Five s and d bosons between the U(5), O(6) and SU(3) limits: the lowest L = 0 level

In the interacting boson model of a nucleus, five bosons occupy one s and five d states. With n_d the number of d bosons, d̃_m = (−1)^m d_(−m) and T_k = [d† × d̃] coupled to rank k,
H = 4 n_d − Q·Q, Q = d†s + s†d̃ − 0.2 (√7/2) T₂,
in units of the quadrupole strength. Bound E, the lowest energy with angular momentum L = 0.

After allowing for any numerical error, bounds are rounded outwards (lower ones down, upper ones up), and gaps come from the printed numbers. In the pair matrices, diagonal elements are rounded down, and the others away from zero.

Q = 0.8 Q′ + 0.2 Q″ mixes generators of O(6) and SU(3), so Q·Q = 0.8 Q′·Q′ + 0.2 Q″·Q″ − 0.28 T₂·T₂. In the labels σ of O(6) and τ of O(5), Q′·Q′ = σ(σ + 4) − τ(τ + 3), while Q″·Q″ = C/2 − 3L(L + 1)/8 with the SU(3) Casimir C = λ² + μ² + λμ + 3λ + 3μ, and T₂·T₂ = [4n_d(n_d + 5) − 4τ(τ + 3) + L(L + 1)]/14. So at L = 0, H = f − 0.8 σ(σ + 4) − 0.1 C, with f = 4.4 n_d + 0.08 n_d² + 0.72 τ(τ + 3), and E is at least the sum of the parts' minima. This L allows τ = 0, 3 with n_d = τ, τ + 2, …, and f is least at n_d = 0, τ = 0. With σ ≤ 5 and C ≤ 10·13 (at λ = 10, μ = 0), E ≥ 0 − 36 − 13 ≥ −49.00. The first two parts both conserve τ, and together are tridiagonal in n_d, since σ(σ + 4) = 5·9 − P†P with P = d̃·d̃ − s². At τ = 0 the diagonal is (−20, −14.08, 5.28) and the off-diagonal −0.8·(√200, √168), with no eigenvalue below −29.97. Next, τ = 3 has none below −8.56. So E ≥ −29.97 − 13 ≥ −42.97.

H is also a sum over 10 pairs, once one-body terms are shared among 4 partners. On the pair states (s², d²) of spin 0, (sd, d²) of spin 2 and d² of spin 4, the pair Hamiltonian, rounded so that its lowest eigenvalues can only fall, is [−2.5, −4.4722; −4.4722, 1.325], [−2.5175, 0.7484; 0.7484, 1.495] and 1.425, with lowest eigenvalues ≥ −5.4515, −2.6526 and 1.425. So E ≥ 10·(−5.4515) ≥ −54.52. Fixing ⟨L·L⟩ = 0 gives −44.05. That optimum is no state, since its unrounded moments give ⟨|d†s − s†d̃|²⟩ ≈ −8.6 and ⟨T₃·T₃⟩ ≈ −1.9.

Squares of one-body operators can't be negative, so they can be subtracted from H first, as can any multiple of L·L, which vanishes in this sector. The best choice, rounded, is O₁†·O₁ + 1.41 T₃·T₃ + 0.373 L·L, with O₁ = −0.19 d†s + 0.43 s†d̃ + 0.06 (√7/2) T₂. The pair matrices become [−2.5903, −4.1068; −4.1068, 7.5348], [−3.8845, 0.7214; 0.7214, −0.7219] and −4.0462, with lowest eigenvalues ≥ −4.0466, −4.0413 and −4.0462. So E ≥ 10·(−4.0466) ≥ −40.47. Unrounded, the bound is −40.45. Reoptimized, it falls to −40.69 without the squares of rank 2 and −40.74 without T₃·T₃, while any other one kind can be left out to these digits.

The lowest L = 0 states of the three symmetry limits, and diagonalization (30 states), give upper bounds. The relaxations' moments are uncertified.
source | bound on E | ⟨n_d⟩ | ⟨n_d²⟩ | ⟨Q·Q⟩
U(5) vibrator | ≤ −24.99 | 0 | 0 | 25.00
O(6) γ-soft rotor | ≤ −38.58 | 1.67 | 4.33 | 45.25
SU(3) rotor | ≤ −28.69 | 2.96 | 10.16 | 40.55
diagonalization | ≤ −39.82 | 1.25 | 3.03 | 44.82
with squares (30 ms) | ≥ −40.45 | 1.30 | 3.57 | 45.65
pairs and L·L (20 ms) | ≥ −44.05 | 1.24 | 6.20 | 49.01
So −40.45 ≤ E ≤ −39.82, with the lower bound from the unrounded squares, which aren't printed. Relative to the quadrupole energy 44.82, the gaps are 20% for the separate Casimirs, 7.0% for the tridiagonal bound, 9.4% for pairs with ⟨L·L⟩ fixed and 1.4% with squares.

Two lower bounds and the upper bound, for even L up to 8:
L | tridiagonal | with squares | E ≤
0 | −42.97 | −40.45 | −39.82
2 | −37.55 | −37.86 | −34.61
4 | −29.07 | −31.14 | −26.43
6 | −17.57 | −20.55 | −15.48
8 | −3.12 | −5.89 | −1.89
E(2) − E(0) lies between 2.27 and 5.84, and the ratio [E(4) − E(0)]/[E(2) − E(0)] between 1.94 and 5.90.